Casimir inequalities for the spin-1 Heisenberg AB₂ chain

Each cell n ∈ ℤ has spins aₙ, bₙ and cₙ of length 1 (ħ = 1), and

H = Σₙ [aₙ·bₙ + aₙ·cₙ + bₙ·aₙ₊₁ + cₙ·aₙ₊₁].

Bound the ground-state energy per cell, e, in exact rationals by adding angular momenta.

Bounds and percentage ranges are rounded outwards (lower ends down, upper ends up), but a fraction's decimal after ≈ is rounded to the nearest. The gap and percentages come from the printed bounds.

Averaged over n, let x = ⟨aₙ·bₙ + aₙ·cₙ + bₙ·aₙ₊₁ + cₙ·aₙ₊₁⟩/4, so that e = 4x. A block here is two groups of spins, with one coupling inside each and one between them. The pairs in a group of total length A add up to [A(A + 1) − Σs(s + 1)]/2, and groups of lengths A ≥ B have a scalar product in [−B(A + 1), AB]. A block's lowest level, averaged over its images under the lattice's symmetries, is a linear inequality on the means, and a linear program combines these.

Single bonds give x ≥ −2, so e ≥ −8.

Blocks of three spins:
- a₁·(b₁ + c₁) ≥ −1×(2 + 1), so x ≥ −3/2 (the last optimum had −2).
Then e = 4x ≥ −6. An optimal point is x = −3/2.

Blocks of four spins:
- a₂·(b₁ + c₁ + b₂) ≥ −1×(3 + 1), so x ≥ −4/3 (was −3/2).
Then e = 4x ≥ −16/3 ≈ −5.3333. An optimal point is x = −4/3.

Blocks of five spins:
- a₂·(b₁ + c₁ + b₂ + c₂) ≥ −1×(4 + 1), so x ≥ −5/4 (was −4/3).
Then e = 4x ≥ −5. An optimal point is x = −5/4. Such blocks of six gain nothing in x alone.

All two-group blocks of up to six among seven consecutive spins (ordered a₁, b₁, c₁, a₂, …), with 9 unknowns, stay at −5.

From above, take products of blocks in which two groups at full length are coupled to their least total spin. The projection theorem gives the moments, and a bond between blocks has their product. Periods of 1, 2 and 3 cells were searched.
- Single spins, repeated every cell: point a₁ up and b₁, c₁ down. Then x = −1, so e ≤ −4.
- Pairs: nothing lower was found.
- Up to five spins, repeated every two cells: couple b₁ + c₁ + b₂ + c₂ (spin 4) with a₂ to total spin 3, pointing down, so that, for example, ⟨b₁·a₂⟩ = −5/4, ⟨bᶻ₁⟩ = −15/16 and ⟨aᶻ₂⟩ = 3/4; point a₁ up. Then x = (−4×15/16 − 4×5/4)/8 = −35/32, so e ≤ −35/8 = −4.375.

Numerically, weighted clusters of 8 spins certify e ≥ −4.945 (0.1 s for the best cluster tried), and a matrix-product state of bond dimension 32 certifies e ≤ −4.893 (0.6 s). The gap between the rational bounds −5 and −35/8 is 0.625, about 13% of |e| ≈ 4.893. By the numerical bounds, the rational lower bound's own error is 8 to 18% of that gap.

The matrix-product state has x = −1.223 (uncertified).